The lowest π level of ON¹⁴⁺ at R = 0.46, by local energies

In atomic units and in the 3D continuum, one electron has h = −∇²/2 − 8/r₁ − 7/r₂, with the two centres fixed 0.46 apart. Bound its lowest energy E with angular momentum 1 about the axis.

Final and intermediate bounds are rounded outwards (lower ones down, upper ones up), with their coefficients and those of P rounded in the safe direction. Gaps come from the printed bounds.

1. The united atom. Giving the centres 8/15 and 7/15 of the kinetic energy makes h an average of two atoms of charge 15, whose lowest level here has n = 2: E ≥ −15²/8 = −28.125.

2. Separation. Put ξ = (r₁ + r₂)/0.46, η = (r₂ − r₁)/0.46, x = (1 − η)/2 and ψ = ρe^(iφ)·(ξ + c)^σ·e^(βη − pξ)P(x), with σ = 6.9/(2p) − 2. Then hψ/ψ + 2p²/0.46² = (GP/P − f)/(2r₁r₂), where y = 1/(ξ + c),
f = σ[2pc + σ + 3 − 2(p(c² − 1) + c(σ + 1))y + (σ − 1)(c² − 1)y²] and GP = x(1 − x)(4(p² − β²)P + 4βP′ − P″) + (1 − 2x)((4β − 0.46)P − 2P′).
By Barta's inequality, P > 0 and GP ≥ P·max f prove that h, at angular momentum 1, is at least −2p²/R², with R the distance between the centres. P comes from the power series, and a polynomial is nonnegative on [0, 1] if its coefficients' running sums are. Here ρ and φ are cylindrical coordinates.
At p = 1.54, σ = 6.9/3.08 − 2 ≈ 0.24026, and c = 0.7 gives f ≤ 1.297 − 0.039y + 0.094y² ≤ 1.307 for 0 < y ≤ 1/1.7.
With β = 0.3, P = 1 − 0.29x + 1.05x² has GP − 1.307P = 0.013 + 0.00283x + 1.428794x² + 8.155376x³ − 9.58272x⁴, with running sums 0.013, 0.01583, 1.444624, 9.6, 0.01728.
So E ≥ −2·1.54²/0.46² = −11858/529 ≥ −22.4159.
At p = 1.493, σ = 6.9/2.986 − 2 ≈ 0.31078, and c = 0.686 gives f ≤ 1.6656 − 0.0676y + 0.1134y² ≤ 1.6656 for 0 < y ≤ 1/1.686.
With β = 0.3, P = 1 − 0.47x + 0.84x² − 0.14x³ + 0.25x⁴ has GP − 1.6656P = 0.0144 + 0.027228x + 0.00048788x² + 0.05500076x³ + 0.29472792x⁴ + 1.76691644x⁵ − 2.139049x⁶, with running sums 0.0144, 0.041628, 0.04211588, 0.09711664, 0.39184456, 2.158761, 0.019712.
So E ≥ −2·1.493²/0.46² ≥ −21.0686.
At p = 1.4863, σ = 6.9/2.9726 − 2 ≈ 0.32120, and c = 0.6825 gives f ≤ 1.71843 − 0.06921y + 0.11648y² ≤ 1.71845 for 0 < y ≤ 1/1.6825.
With β = 0.3, P = 1 − 0.49x + 0.821x² − 0.162x³ + 0.229x⁴ − 0.007x⁵ + 0.037x⁶ has GP − 1.71845P = 0.00155 + 0.00179126x + 0.0045299176x² + 0.00632474636x³ − 0.01215784708x⁴ + 0.00698229716x⁵ + 0.28013857064x⁶ + 0.05179943344x⁷ − 0.31362497812x⁸, with running sums 0.00155, 0.00334126, 0.0078711776, 0.01419592396, 0.00203807688, 0.00902037404, 0.28915894468, 0.34095837812, 0.0273334.
So E ≥ −2·1.4863²/0.46² ≥ −20.8799.

3. A trial state. Take ρe^(iφ)·e^(−1.37ξ)Y with Y = 1 + 0.1η + 0.3η² + 0.06η³. The volume element is (ξ² − η²)dξ dη. So for charges Z₁ and Z₂ and a decay rate w in ξ, ⟨h⟩ = 2⟨w²(ξ² − 1) + (1 − η²)Y′²/Y² − R(Z₁ + Z₂)ξ − R(Z₁ − Z₂)η⟩/(R²⟨ξ² − η²⟩), with separate averages over ξ and η. The prefactor is harmonic, so it only changes the weights. The weight (ξ² − 1)e^(−2.74ξ) on ξ > 1 gives ⟨ξ⟩ = 46819/25619 and ⟨ξ²⟩ ≈ 3.667899. Also
Y² = 1 + 0.2η + 0.61η² + 0.18η³ + 0.102η⁴ + 0.036η⁵ + 0.0036η⁶ and (1 − η²)Y′² = 0.01 + 0.12η + 0.386η² + 0.096η³ − 0.3636η⁴ − 0.216η⁵ − 0.0324η⁶.
The weight (1 − η²)Y² has mean 6597/8750 on |η| < 1, and gives ⟨η⟩ = 1000/19791, ⟨η²⟩ = 16507/72567 and ⟨(1 − η²)Y′²/Y²⟩ = 4768/98955. So
⟨h⟩ ≈ 2(1.37²·2.667899 + 0.04818352 − 6.9·1.827511 − 0.46·0.05052802)/(0.46²(3.667899 − 0.2274725)), and ⟨h⟩ ≤ −20.8174.

Result: −20.8799 ≤ E ≤ −20.8174. Relative to the trial state's total binding, 20.8174, the gaps are 35.1% (united atom), 7.7% (P of degree 2), 1.2% (P of degree 4) and 0.30% (P of degree 6). Numerical separation gives −20.8258 (uncertified), 0.0541 above the lower bound and 0.0084 below the upper. At p = 1.4863, the best functions of ξ and η would have max f ≈ 1.710552 and min GP/P ≈ 1.730206 (uncertified), where the proof has 1.71845 for both.
With the centres' own energy 56/0.46, the total lies between 100.8592 and 100.9218, at least 108.8592 above the separated limit −8.

Second case. One electron has h = −∇²/2 − 8/r₁ − 7/r₂, with the two centres fixed 0.92 apart.

1. The united atom. As in the last case.

2. Separation. Put ξ = (r₁ + r₂)/0.92, η = (r₂ − r₁)/0.92, x = (1 − η)/2 and ψ = ρe^(iφ)·(ξ + c)^σ·e^(βη − pξ)P(x), with σ = 13.8/(2p) − 2. Then hψ/ψ + 2p²/0.92² = (GP/P − f)/(2r₁r₂), where y = 1/(ξ + c),
f = σ[2pc + σ + 3 − 2(p(c² − 1) + c(σ + 1))y + (σ − 1)(c² − 1)y²] and GP = x(1 − x)(4(p² − β²)P + 4βP′ − P″) + (1 − 2x)((4β − 0.92)P − 2P′).
At p = 2.8, σ = 13.8/5.6 − 2 ≈ 0.46429, and c = 0.8 gives f ≤ 3.69 − 0.15y + 0.09y² ≤ 3.69 for 0 < y ≤ 1/1.8.
With β = 0.7, P = 1 − 0.91x + 3.51x² − 0.15x³ + 4.67x⁴ has GP − 3.69P = 0.01 + 0.0391x + 0.0185x² + 0.0059x³ + 68.8313x⁴ + 71.8448x⁵ − 137.298x⁶, with running sums 0.01, 0.0491, 0.0676, 0.0735, 68.9048, 140.7496, 3.4516.
So E ≥ −2·2.8²/0.92² = −9800/529 ≥ −18.526.
At p = 2.65, σ = 13.8/5.3 − 2 ≈ 0.60377, and c = 0.75 gives f ≤ 4.576 − 0.052y + 0.105y² ≤ 4.581 for 0 < y ≤ 1/1.75.
With β = 1, P = 1 − 0.76x + 2.16x² + 0.08x³ + 2.1x⁴ + 1.25x⁵ + 1.79x⁶ has GP − 4.581P = 0.019 + 0.03076x + 0.00104x² + 0.03712x³ + 0.1879x⁴ + 0.06955x⁵ + 83.75671x⁶ − 40.9778x⁷ − 43.1211x⁸, with running sums 0.019, 0.04976, 0.0508, 0.08792, 0.27582, 0.34537, 84.10208, 43.12428, 0.00318.
So E ≥ −2·2.65²/0.92² ≥ −16.594.

3. A trial state. Take ρe^(iφ)·e^(−2.3ξ)Y with Y = 1 + 0.4η + 0.8η² + 0.2η³ + 0.3η⁴. The weight (ξ² − 1)e^(−4.6ξ) on ξ > 1 gives ⟨ξ⟩ = 949/644 and ⟨ξ²⟩ = 8448/3703. Also
Y² = 1 + 0.8η + 1.76η² + 1.04η³ + 1.4η⁴ + 0.56η⁵ + 0.52η⁶ + 0.12η⁷ + 0.09η⁸ and (1 − η²)Y′² = 0.16 + 1.28η + 2.88η² + 1.6η³ + 1.16η⁴ − 1.44η⁵ − 2.76η⁶ − 1.44η⁷ − 1.44η⁸.
The weight (1 − η²)Y² has mean about 0.9996595 on |η| < 1, and gives ⟨η⟩ ≈ 0.186361, ⟨η²⟩ ≈ 0.290212 and ⟨(1 − η²)Y′²/Y²⟩ ≈ 0.440392. So
⟨h⟩ ≈ 2(2.3²·1.28139 + 0.440392 − 13.8·1.47360 − 0.92·0.186361)/(0.92²(2.28139 − 0.290212)), and ⟨h⟩ ≤ −15.769.

Result: −16.594 ≤ E ≤ −15.769. Relative to the trial state's total binding, 15.769, the gaps are 78.4% (united atom), 17.5% (P of degree 4) and 5.2% (P of degree 6). Numerical separation gives −15.773 (uncertified). At p = 2.65, the best functions of ξ and η would have max f ≈ 4.5743 and min GP/P ≈ 5.2517 (uncertified), where the proof has 4.581 for both.
With the centres' own energy 56/0.92, the total lies between 44.275 and 45.101, at least 52.275 above the separated limit −8.